Exactly solvable pieces for the SU(3) Heisenberg model on the bilayer J₁–J₂ honeycomb lattice, J = (2/3, 1, 1)

SU(3) spins, each with three colours, sit on the infinite bilayer J₁–J₂ honeycomb lattice. Its 2D cell has four sites (A1 to A4), and A2(−1,0) is A2 shifted by (−1,0) cells. Each cell's 20 bonds form three symmetry classes:
class 1, J₁ = 2/3: A1–A2, A1–A2(−1,0), A1–A2(0,−1), A3–A4, A3–A4(1,0), A3–A4(0,1) (in a layer, making separate nets)
class 2, J₂ = 1: A1–A1(1,0), A1–A1(0,1), A1–A1(1,−1), A2–A2(1,0), A2–A2(0,1), A2–A2(1,−1), A3–A3(1,0), A3–A3(0,1), A3–A3(1,−1), A4–A4(1,0), A4–A4(0,1), A4–A4(1,−1) (in a layer, making separate nets)
class 3, J₃ = 1: A1–A4, A2–A3 (rungs, making dimers)
H = Σ J Pᵢⱼ counts each bond once, and Pᵢⱼ swaps two sites' colours. Bound the ground-state energy per site, e.

Decimal bounds are rounded outwards (lower ones down, upper ones up). Gaps and percentages come from the printed numbers.

Let pₖ be the mean of ⟨P⟩ over class k. The classes have 3/2, 3 and 1/2 bonds per site, so e = p₁ + 3p₂ + (1/2)p₃. An operator inequality on a small piece, averaged over its symmetry copies, constrains p₁, p₂ and p₃ in any state. Minimizing e under such constraints gives a lower bound. A piece's sites are numbered as listed. The sum C of all swaps within a set equals Σ (column − row) over the boxes of its Young diagram, which has at most three rows, and subsets' diagrams combine by the Littlewood–Richardson rule. Diagrams are given by row lengths, in the order of the C terms.

Single bonds allow −1 ≤ p₁, p₂, p₃ ≤ 1, so e ≥ −9/2, with the optimum p = (−1, −1, −1).

Stars.
(a) On the seven-arm star {A1, A4, A1(1,0), A1(−1,0), A1(0,1), A1(0,−1), A1(1,−1), A1(−1,1)}, P₁₂+P₁₃+P₁₄+P₁₅+P₁₆+P₁₇+P₁₈ = C(1…8) − C(2…8) has minimum −2, at [4,3,1] [4,3] (C = 4, 6), [5,2,1] [5,2] (C = 7, 9) and [6,1,1] [6,1] (C = 12, 14), and next −1. Its bonds 1–3, 1–4, 1–5, 1–6, 1–7, 1–8 (class 2) and 1–2 (class 3) give 6p₂ + p₃ ≥ −2, which the last optimum's −7 violates.
(b) On the ten-arm star {A1, A2, A4, A1(1,0), A1(−1,0), A1(0,1), A1(0,−1), A2(−1,0), A2(0,−1), A1(1,−1), A1(−1,1)}, P₁₂+P₁₃+P₁₄+P₁₅+P₁₆+P₁₇+P₁₈+P₁₉+P₁,₁₀+P₁,₁₁ = C(1…11) − C(2…11) has minimum −2, at [5,5,1] [5,5] (C = 13, 15), [6,4,1] [6,4] (C = 15, 17), [7,3,1] [7,3] (C = 19, 21) and others, and next −1. Its bonds 1–2, 1–8, 1–9 (class 1), 1–4, 1–5, 1–6, 1–7, 1–10, 1–11 (class 2) and 1–3 (class 3) give 3p₁ + 6p₂ + p₃ ≥ −2, which the last optimum's −10 violates.
By (a) and (b), e = (1/6)(6p₂ + p₃) + (1/3)(3p₁ + 6p₂ + p₃) ≥ −1/3 − 2/3 = −1, now at p = (0, −1/3, 0).

Simplices.
(c) On the tetrahedron {A1, A2, A1(1,0), A1(0,1)}, P₁₂+P₁₃+P₁₄+P₂₃+P₂₄+P₃₄ = C(1…4) has minimum −2, at [2,1,1], and next 0, at [2,2]. Its bonds 1–2, 2–3, 2–4 (class 1) and 1–3, 1–4, 3–4 (class 2) give 3p₁ + 3p₂ ≥ −2, which the last optimum's −1 satisfies.
They gain nothing, as p = (0, −1/3, 0) still satisfies all 3 inequalities kept for these pieces. The others are 3p₂ ≥ −3, from equal weights on the triangle {A1, A1(1,0), A1(1,−1)}; and 2p₁ + p₂ ≥ −3, from equal weights on the triangle {A1, A2, A1(1,0)}.

Complete multipartite pieces.
(d) On the square {A1, A1(1,0), A1(0,1), A1(1,−1)} (opposite corners first), P₁₃+P₁₄+P₂₃+P₂₄ = C(1…4) − C(3,4) − C(1,2) has minimum −2, at [2,1,1] [2] [1,1] (C = −2, 1, −1) and [2,2] [2] [2] (C = 0, 1, 1), up to swapping like groups of sites, and next 0, for example at [2,1,1] [1,1] [1,1] (C = −2, −1, −1). Its four bonds of class 2 give 4p₂ ≥ −2, which the last optimum's −4/3 satisfies.
They gain nothing, as p = (0, −1/3, 0) still satisfies all 6 inequalities kept for these pieces. The others aren't listed here.

Pieces with weighted inner bonds gain nothing, as p = (0, −1/3, 0) still satisfies all 77 inequalities kept for these pieces, which aren't listed here.

Trial states give upper bounds.
A group of n sites, antisymmetrized in n colours, has P = −1 inside. Between groups of n and m sites with s colours in common, ⟨P⟩ = s/(nm).
Colour {A1, A1(1,0), A1(0,1)} with 1,2,3, {A2, A2(−1,0), A2(−1,1)} with 1,2,3, {A3, A3(−1,0), A3(0,−1)} with 1,2,3 and {A4, A4(−1,0), A4(−1,1)} with 1,2,3, and repeat by (1,1) and (1,−2). Then p₁ = 1/3, p₂ = (12 × (−1) + 24 × 1/3)/36 = −1/9 and p₃ = 1/3, so e ≤ 1/6 < 0.1667.
Random colours have e = 3/2, and the trial state gains 4/3 on that.

Each row keeps the pieces above it, except in the last column. Gaps run from the exact fractions above to the 1/6 of the trial state, relative to that gain.
pieces added | inequalities kept for these pieces (the strongest for each left side) | e ≥ | gap | e ≥ from these and single bonds
single bonds | 6 | −4.5000 | 350% | −4.5000
stars | 18 | −1.0000 | 88% | −1.0000
simplices | 3 | −1.0000 | 88% | −3.1667
complete multipartite pieces | 6 | −1.0000 | 88% | −1.9500
pieces with weighted inner bonds | 77 | −1.0000 | 88% | −1.7963
The last column also rests on:
  2p₂ + 2p₃ ≥ −2, from equal weights on the square {A1, A4(1,0), A4, A1(1,0)} (opposite corners first)
  5p₁ + 4p₂ ≥ −3, from equal weights on the complete multipartite graph of 1 + 1 + 4 sites {A1, A2, A1(1,0), A1(0,1), A2(−1,0), A2(0,−1)}
  7p₂ + p₃ ≥ −4, from weights 2 (3–4, 3–5) and 1 (1–2, 1–3, 1–4, 1–5) on the 5-site piece {A1, A4, A1(1,0), A1(0,1), A1(1,−1)}
  5p₁ + 10p₂ ≥ −5, from weights 2 (1–2, 1–3, 1–4, 1–5, 2–3, 2–4, 2–5) and 1 (4–5) on the 5-site piece {A1, A1(1,0), A1(1,−1), A2, A1(0,1)}
  7p₁ + 8p₂ + 3p₃ ≥ −6, from weights 3 (1–2, 1–3, 1–4, 1–5) and 2 (3–4, 3–5, 4–5) on the 5-site piece {A1, A4, A2, A1(1,0), A1(0,1)}
  for simplices, e = 2p₂ + (1/2)p₃ + (1/3)(3p₁ + 3p₂) ≥ −2 − 1/2 − 2/3 = −19/6
  for complete multipartite pieces, e = (17/40)(4p₂) + (1/4)(2p₂ + 2p₃) + (1/5)(5p₁ + 4p₂) ≥ −17/20 − 1/2 − 3/5 = −39/20
  for pieces with weighted inner bonds, e = (2/9)(7p₂ + p₃) + (19/270)(5p₁ + 10p₂) + (5/54)(7p₁ + 8p₂ + 3p₃) ≥ −8/9 − 19/54 − 5/9 = −97/54
Of the inequalities kept in all rows together, 93 aren't printed above, as no bound in the table needs them.

So −1.0000 ≤ e ≤ 0.1667. The trial state leaves slack 5/3 in (a) and 8/3 in (b). Multiplied by 1/6 and 1/3, that is 24% and 76% of the gap of 7/6. With e ≤ 1/6, single bonds and the lettered inequalities force −0.500 ≤ p₂ ≤ 0.556.

Varying J₃ alone also uses:
  6p₂ ≥ −2, from equal weights on the six-arm star {A1, A1(1,0), A1(−1,0), A1(0,1), A1(0,−1), A1(1,−1), A1(−1,1)}
  3p₁ + 6p₂ ≥ −2, from equal weights on the nine-arm star {A1, A2, A1(1,0), A1(−1,0), A1(0,1), A1(0,−1), A2(−1,0), A2(0,−1), A1(1,−1), A1(−1,1)}
  2p₂ + 2p₃ ≥ −2, as above
The bound is then a broken line:
J₃ | optimal p | e ≥
0 to 1 | (0, −1/3, 0) | −1
1 to 2 | (0, −1/5, −4/5) | −3/5 − (2/5)J₃